Ising model on the ABC-stacked triangular lattice: how to share the energy among clusters

The infinite ABC-stacked triangular lattice consists of the integer points (x, y, z) with x − y ≡ z mod 3, with metric R² = x² + xy + y² + 4z². Each site has a spin σ = ±1, and H = Σ J σᵢσⱼ, counting each pair once, with couplings labelled by symmetry class.

class | R² | example | pairs per site
1 | 3 | (0,0,0) to (1,1,0) | 3
2 | 5 | (0,0,0) to (1,0,1) | 3
4 | 9 | (0,0,0) to (3,0,0) | 3

Bound the ground-state energy per site, E₀, for (J₁, J₂, J₄) = (5, −1, 5), (5, 2, 3) and (4, 1, −1).

With spatial averages C = ⟨σᵢσⱼ⟩, the energy per site is E = 3J₁C₁ + 3J₂C₂ + 3J₄C₄. If a cluster's energy ε averages to E over its symmetry images, then E₀ ≥ min ε. Equal shares divide each coefficient by the number of such terms in the cluster. Optimized shares, from a linear program, move weight between terms that are congruent under the lattice's symmetries. Consistent marginals also allow differences of congruent products that are not in H, which average to zero too. Every bound is checked exactly on all states. The clusters need not be nested, and a site's letter also stands for its value.

sites | cluster | terms in C₁, C₂, C₄ | states up to symmetry
7 | a (1,−2,0), b (2,−1,0), c (0,0,0), d (3,0,0), e (1,1,0), f (−1,2,0), g (1,0,1) | 9, 3, 3 | 40
8 | a (0,1,−1), b (−1,−1,0), c (2,−1,0), d (0,0,0), e (1,1,0), f (−1,2,0), g (2,2,0), k (1,0,1) | 7, 6, 5 | 100
10 | a (2,−1,0), b (0,0,0), c (3,0,0), d (1,1,0), e (−1,2,0), f (2,2,0), g (0,3,0), k (1,0,1), l (2,1,1), m (0,2,1) | 15, 9, 6 | 208
13 | a (2,0,−1), b (0,1,−1), c (1,2,−1), d (2,−1,0), e (0,0,0), f (3,0,0), g (1,1,0), k (−1,2,0), l (2,2,0), m (0,3,0), o (1,0,1), p (2,1,1), r (0,2,1) | 18, 18, 6 | 828

The 7-site cluster can be checked by hand. The table below lists its states up to symmetry and a flip of all spins, with their sums of the terms in C₁, C₂, C₄, and their energies.
For (5, −1, 5), equal shares for (C₁, C₂, C₄) are (5/3, −1, 5), which gives ε₁ ≥ −23. Adding −(13/24)(ab + ac + bd + cf + de + ef) + (13/12)(bc + be + ce), which averages to 0, gives ε₁′ ≥ −33/2.
For (5, 2, 3), equal shares are (5/3, 2, 3), which gives ε₂ ≥ −20. Adding −(2/3)(ab + ac + bd + cf + de + ef) + (4/3)(bc + be + ce), which averages to 0, gives ε₂′ ≥ −12.
For (4, 1, −1), equal shares are (4/3, 1, −1), which gives ε₃ ≥ −8.

abcdefg | sums of its terms | 3ε₁ | 2ε₁′ | 3ε₂ | ε₂′ | 3ε₃
+++++++ | 9, 3, 3 | 81 | 54 | 90 | 30 | 36
++++++− | 9, −3, 3 | 99 | 66 | 54 | 18 | 18
+++++−+ | 5, 3, 1 | 31 | 25 | 52 | 20 | 26
+++++−− | 5, −3, 1 | 49 | 37 | 16 | 8 | 8
++++−++ | 1, 1, 1 | 17 | 7 | 20 | 4 | 4
++++−+− | 1, −1, 1 | 23 | 11 | 8 | 0 | −2
++++−−+ | 1, 1, −1 | −13 | −13 | 2 | −2 | 10
++++−−− | 1, −1, −1 | −7 | −9 | −10 | −6 | 4
+++−+−+ | 1, 3, −1 | −19 | −4 | 14 | 10 | 16
+++−+−− | 1, −3, −1 | −1 | 8 | −22 | −2 | −2
+++−−−+ | 1, 1, −3 | −43 | −33 | −16 | −8 | 16
+++−−−− | 1, −1, −3 | −37 | −29 | −28 | −12 | 10
++−+−++ | −3, −1, −1 | −27 | −18 | −30 | −10 | −12
++−+−+− | −3, 1, −1 | −33 | −22 | −18 | −6 | −6
++−−+++ | −3, 1, 3 | 27 | 18 | 18 | 6 | −18
++−−++− | −3, −1, 3 | 33 | 22 | 6 | 2 | −24
++−−+−+ | −3, 1, 1 | −3 | −2 | 0 | 0 | −12
++−−+−− | −3, −1, 1 | 3 | 2 | −12 | −4 | −18
+−−+−++ | −3, −3, −3 | −51 | −21 | −60 | −12 | −12
+−−+−+− | −3, 3, −3 | −69 | −33 | −24 | 0 | 6

For (5, −1, 5), take σ = −1 only where x + z ≡ 0 mod 2 (2-site cell). Its moments (C₁, C₂, C₄) are (−1/3, 1/3, −1/3), so E₀ ≤ −11. The table gives a lowest state of each cluster under equal shares, and its lower bounds. Gaps, in brackets, are relative to the ordering energy (a uniformly random configuration’s energy minus this one’s), 11. Consistent marginals gain nothing over optimized shares on these clusters. An entry “same” repeats the bound to its left.

sites | lowest state | equal | optimized
7 | +−−+−+− | −23 (109%) | −33/2 (50%)
8 | ++−++−++ | −85/7 (10%) | −11
10 | ++−−−+++−− | −11 | same
13 | ++−−−+++−−−++ | −11 | same

So E₀ = −11. On 7 sites equal shares pick +−−+−+−, which, averaged over the cluster's symmetries, gives ⟨bc⟩ = 1 but ⟨ab⟩ = −1, although these are congruent.

For (5, 2, 3), take σ = −1 only where y ≡ 0 mod 2 (2-site cell). Its moments are (−1/3, −1/3, −1/3), so E₀ ≤ −10. Gaps, in brackets, are relative to the ordering energy, 10. Consistent marginals gain nothing over optimized shares on these clusters.

sites | lowest state | equal | optimized
7 | +−−+−++ | −20 (100%) | −12 (20%)
8 | +++−+−−− | −358/35 (2.3%) | −10
10 | ++−−−++−++ | −10 | same
13 | ++−++−−−++−++ | −10 | same

So E₀ = −10.

For (4, 1, −1), take σ = −1 only where 2x + z ≡ 0, 1, 3 mod 6 (6-site cell). Its moments are (−1/3, −1/9, 1), so E₀ ≤ −22/3. Gaps, in brackets, are relative to the ordering energy, 22/3. Consistent marginals gain nothing over optimized shares on these clusters.

sites | lowest state | equal | optimized
7 | ++−−++− | −8 (9.1%) | same
8 | +++−−+++ | −88/7 (71%) | −8 (9.1%)
10 | +−−+++−+−− | −134/15 (22%) | −22/3
13 | ++−+−−−++−++− | −26/3 (18%) | −22/3

So E₀ = −22/3. On 8 sites equal shares pick +++−−+++, which gives ⟨de⟩ = 1 but ⟨bd⟩ = −1.

The linear programs for the two largest clusters took 0.08 s on 10 sites and 0.3 s on 13 sites.